Pairing of 18 active protons in the orbits above ²⁰⁸Pb: quasi-spin bounds

Above a frozen core, the model keeps three levels (h9/2, f7/2, i13/2) at ε = 0, 0.9, 1.6 MeV, with room for Ω = 5, 4, 7 time-reversed pairs. All 18 protons are paired (seniority 0). With p_j pairs in level j, and S₊ = Σ S_j₊ creating a pair in any state,
H = 1.8 p₂ + 3.2 p₃ − G S₊S₋, G = 0.1 MeV.
Bound the lowest energy E in this sector.

Bounds are rounded outwards (lower ones down, upper ones up), and the terms that go into them to the safe side. Gaps come from the printed numbers, unless stated otherwise.

The levels are quasi-spins 5/2, 2, 7/2, with S_j₊S_j₋ = p_j(Ω_j − p_j + 1). The Fermi sea p = (5, 4, 0) gives E ≤ 7.2 − 0.1·(5·1 + 4·1) = 6.3. The total quasi-spin is ≤ 8, so its Casimir gives S₊S₋ ≤ 9·8 = 72 and E ≥ 7.2 − 0.1·72 = 0. The state φ that attains 72 fills each level to 9/16, and has energy (9/16)·29.6 − 7.2 ≤ 9.450.

Schur complement. The state φ draws 9 of 16 places without replacement, so its energy variance is (9·7/15)·[84.64/16 − (29.6/16)²] ≤ 7.8435. Orthogonal to φ the quasi-spin is ≤ 7, so S₊S₋ ≤ 8·7 and H ≥ 7.2 − 0.1·56 = 1.6. The lower root of (9.45 − E)(1.6 − E) = 7.8435 gives E ≥ 0.703.

Barta. No off-diagonal element of H is positive, so E is at least the least local energy Hψ/ψ of any ψ > 0. With the amplitude Π x_j^p_j on each placement of the 9 pairs, Hψ/ψ = Σ 2ε_j p_j − G[9 + (Σ p_j/x_j)(Σ (Ω_j − p_j) x_j)]. For x = 1, 0.72, 0.26, the five lowest of the 27 fillings p and the highest are
(5, 4, 0): 7.2 − 0.1·(9 + 10.5556·1.82) ≥ 4.378
(5, 0, 4): 12.8 − 0.1·(9 + 20.3847·3.66) ≥ 4.439
(2, 0, 7): 22.4 − 0.1·(9 + 28.9231·5.88) ≥ 4.493
(5, 3, 1): 8.6 − 0.1·(9 + 13.0129·2.28) ≥ 4.733
(5, 1, 3): 11.4 − 0.1·(9 + 17.9274·3.2) ≥ 4.763
(0, 4, 5): 23.2 − 0.1·(9 + 24.7864·5.52) ≥ 8.617
So E ≥ 4.378.

Two-level pieces. Write H as a sum of two pieces, each with one step of the spectrum and a share of G, so that E is at least the sum of their minima. With q pairs above level k, a piece is tridiagonal in q, for two quasi-spins that Perron–Frobenius makes maximal.
k | piece | quasi-spins | q | lowest ≥
1 | 1.8 q − 0.03 S₊S₋ | 5/2, 11/2 | 4 to 9 | 5.9939
2 | 1.4 q − 0.07 S₊S₋ | 9/2, 7/2 | 0 to 7 | −1.3871
Piece 1 has diagonal (6.09, 7.71, 9.45, 11.31, 13.29, 15.39) and off-diagonal −0.03·(√175, √288, √315, 16, √135). Shifted by −5.9939, its pivots are 0.0961, 0.0772, 0.0978, 2.42, 7.20, 9.4 > 0.
Piece 2 has diagonal (−0.63, −0.21, 0.49, 1.47, 2.73, 4.27, 6.09, 8.19) and off-diagonal −0.07·(√63, √192, √315, √384, √375, √288, √147). Shifted by 1.3871, its pivots are 0.757, 0.769, 0.654, 0.498, 0.339, 0.229, 1.32, 9.0 > 0.
Summing both, E ≥ 4.606.

Cauchy–Schwarz. Here the hole ordering S₊S₋ = S₋S₊ + 2 does better. With weights w = 0.19, 0.29, 0.52 of sum 1, S₋S₊ ≤ Σ S_j₋S_j₊/w_j, so H ≥ Σ f_j(p_j) − 0.2 with convex f_j:
f₁ = −(0.1/0.19)(p + 1)(5 − p), increments −1.579, −0.526, 0.526, 1.579, 2.632
f₂ = 1.8 p − (0.1/0.29)(p + 1)(4 − p), increments 1.110, 1.800, 2.490, 3.179
f₃ = 3.2 p − (0.1/0.52)(p + 1)(7 − p), increments 2.238, 2.623, 3.008, 3.392, 3.777, 4.162, 4.546
The 9 smallest increments end at 2.623 (next: 2.632) and give p = (4, 3, 2), so E ≥ −2.6316 + 4.0206 + 3.5153 − 0.2 ≥ 4.704.

The projected BCS state (S₁₊ + 0.41 S₂₊ + 0.12 S₃₊)⁹|0⟩/9! has a squared norm of about 0.00449, the t⁹ coefficient of (1 + t)⁵ (1 + 0.1681 t)⁴ (1 + 0.0144 t)⁷. It has ⟨p⟩ ≈ 4.77, 3.06, 1.17 and, from unrounded values, Σ 2ε_j⟨p_j⟩ ≤ 9.25382 and ⟨S₊S₋⟩ ≥ 39.63579, so E ≤ 9.25382 − 0.1·39.63579 ≤ 5.2903. Barta's least and greatest local energies Hψ/ψ for a converged ψ > 0 (27 components, 7 ms) give 5.2685 ≤ E ≤ 5.2686, with ⟨p⟩ ≈ 4.77, 3.05, 1.19. That upper bound is a gain of 1.0314 MeV on the sea, of which this projected state misses 2.1%.

The column G = 0.1 gives the gap from each lower bound above to 5.2686, as a share of that gain. The other two use their own gains, and retuned, unrounded bounds.
method | G = 0.025 | G = 0.1 | G = 0.4 | time
Casimir | 6512% | 511% | 49% | <1 ms
Schur | 8177% | 443% | 21% | <1 ms
Barta | 430% | 86% | 3.2% | 20 ms
two-level pieces | 60% | 64% | 1.8% | 7 ms
Cauchy–Schwarz | 0.54% | 55% | 27% | 20 ms